Lower bounds from smaller clusters, for p p π⁻ μ⁻ μ⁻

Five point charges move in continuous three-dimensional space, with H = Σ pᵢ²/2mᵢ + Σᵢ<ⱼ qᵢqⱼ/rᵢⱼ and ħ = 1. Particles 1 to 5 are p, p, π⁻, μ⁻, μ⁻, with charges +1, +1, −1, −1, −1 and masses 8.88, 8.88, 1.321, 1, 1 in muon masses, so that energies are in muonic hartree. Only Coulomb forces act, and nothing decays. E is the bottom of the spectrum, at zero total momentum, with identical particles symmetric in space. Labels such as 13 name groups of particles. Bound E by splitting H.

Bounds are rounded outwards (lower ones down, upper ones up). Gaps, and percentages of them, come from the printed numbers.

If H is split into pieces, E is at least the sum of their ground energies. An attraction −g/r with kinetic energy νk²/2, where the momentum k is conjugate to the separation, has the ground energy −g²/(2ν). An isolated pair has ν = 1/mᵢ + 1/mⱼ:
attracting pairs | g | ν | energy alone
13, 23 | 1 | 1/8.88 + 1/1.321 | −0.5750
14, 15, 24, 25 | 1 | 1/8.88 + 1 | −0.4494

Drop the repulsions (12, 34, 35, 45) and divide each particle's kinetic energy equally among its attractions. Rounded down, the pairs get ν₁₃ = ν₂₃ = 0.4160; ν₁₄ = ν₁₅ = ν₂₄ = ν₂₅ = 0.5375, so E ≥ −½[2 × 1/0.4160 + 4 × 1/0.5375] ≥ −6.1248. Better, particle 1 gives all to 13; 2 gives all to 23; 3 gives 0.5 to 13 and 0.5 to 23; 4 gives 0.5 to 14 and 0.5 to 24; 5 gives 0.5 to 15 and 0.5 to 25. Then ν₁₃ = ν₂₃ = 0.4911; ν₁₄ = ν₁₅ = ν₂₄ = ν₂₅ = 0.5, and E ≥ −½[2 × 1/0.4911 + 4 × 1/0.5] ≥ −6.0363.

At zero total momentum p₁ can be eliminated, and any combination Σcₙpₙ with cⱼ − cᵢ = 1 (and c₁ = 0) is conjugate to the separation of i and j. A semidefinite program picks
k₁₃ = 0.3p₂ + p₃ + 0.181p₄ + 0.181p₅, ν₁₃ = 0.561
k₁₄ = 0.216p₂ + 0.13p₃ + p₄ + 0.131p₅, ν₁₄ = 0.662
k₁₅ = 0.216p₂ + 0.13p₃ + 0.131p₄ + p₅, ν₁₅ = 0.662
k₂₃ = −0.3p₂ + 0.7p₃ − 0.119p₄ − 0.119p₅, ν₂₃ = 0.561
k₂₄ = −0.216p₂ − 0.086p₃ + 0.784p₄ − 0.085p₅, ν₂₄ = 0.662
k₂₅ = −0.216p₂ − 0.086p₃ − 0.085p₄ + 0.784p₅, ν₂₅ = 0.662
To three decimals, Σνk² is 0.225p₂² + 0.868p₃² + 1.111p₄² + 1.111p₅² + 0.225p₂·p₃ + 0.225p₂·p₄ + 0.225p₂·p₅ + 0.225p₃·p₄ + 0.225p₃·p₅ + 0.223p₄·p₅, and twice the kinetic energy is 0.225p₂² + 0.87p₃² + 1.113p₄² + 1.113p₅² + 0.225p₂·p₃ + 0.225p₂·p₄ + 0.225p₂·p₅ + 0.225p₃·p₄ + 0.225p₃·p₅ + 0.225p₄·p₅. Unrounded, the latter minus the former is positive semidefinite. So E ≥ −½[2 × 1/0.561 + 4 × 1/0.662] ≥ −4.8037.

A triple can also keep part of a repulsion. Each takes a positive part of the kinetic form, which fixes its three ν (rounded here, with their shares of the isolated values; the rest of each is spent in triples that lack that pair). Its energy is at least inf (hφ)/φ for its Hamiltonian h and any φ > 0 (Barta). Here log φ is a polynomial of 255 terms in compactified distances, and Bernstein expansions verify the infimum. With optimized shares:
134 (and likewise 135, 234, 235): potential −0.29/r₁₃ − 0.34/r₁₄ + 0.5/r₃₄, with ν₁₃ = 0.1837 (21%), ν₁₄ = 0.2525 (23%), ν₃₄ = 0.0095 (0.54%). Its pair 13 alone would have −0.2289, and the triple is above −0.22960.
145 (and likewise 245): potential −0.46/r₁₄ − 0.46/r₁₅ + 0.5/r₄₅, with ν₁₄ = 0.3417 (31%), ν₁₅ = 0.3417 (31%), ν₄₅ = 0.2824 (14%). Its pair 14 alone would have −0.3096, and the triple is above −0.31368.
123: potential −0.42/r₁₃ − 0.42/r₂₃ + 0.51/r₁₂, with ν₁₃ = 0.3553 (41%), ν₂₃ = 0.3553 (41%), ν₁₂ < 0.0001. Its pair 13 alone would have −0.2482, and the triple is above −0.25385.
124 (and likewise 125): potential −0.2/r₁₄ − 0.2/r₂₄ + 0.245/r₁₂, with ν₁₄ = 0.1992 (18%), ν₂₄ = 0.1992 (18%), ν₁₂ < 0.0001. Its pair 14 alone would have −0.1004, and the triple is above −0.10259.
So E ≥ −4 × 0.22960 − 2 × 0.31368 − 0.25385 − 2 × 0.10259 ≥ −2.0048.

From above, 300 correlated Gaussians give E ≤ −1.1516, in ball arithmetic. Relative to that energy:
pieces | E ≥ | gap | seconds
pairs, equal shares | −6.1248 | 432% | –
pairs, tuned shares | −6.0363 | 424% | –
pairs, mixed momenta | −4.8037 | 317% | 0.04
triples | −2.0048 | 74% | 95
Thus −2.0048 ≤ E ≤ −1.1516, from the row for triples. Triples close 77% of the gap that pairs leave.

The rest is uncertified. The triples' own trial energies add up to −1.9860, so up to about 2.2% of their gap comes from bounding them, and the rest from the splitting. With the repulsions dropped, the best triples would give about −4.59. In the Gaussian state the repulsion is 0.571 (12), 0.832 (34, 35) and 0.343 (45), or 48% of the pairs' gap of 3.6521. Each triple's mean in that state exceeds its bound. The last column is the loss, relative to |E|, of the best splitting without that triple and its copies.
triple | mean | excess, over all copies | loss without it
134 (×4) | −0.10590 | 0.49480 | 48%
145 (×2) | −0.21857 | 0.19022 | 9.7%
123 | −0.20306 | 0.05079 | 9.9%
124 (×2) | −0.04393 | 0.11732 | 22%

The relaxations' optimal ⟨1/r⟩, beside the Gaussian state's:
pairs | coupling | pairs' optimum | triples' optimum | Gaussians
12 | +1 | dropped | 0.30 | 0.571
13, 23 | −1 | 1.78 | 0.77 | 0.839
14, 15, 24, 25 | −1 | 1.51 | 0.68 | 0.593
34, 35 | +1 | dropped | under 0.004 | 0.416
45 | +1 | dropped | 0.016 | 0.343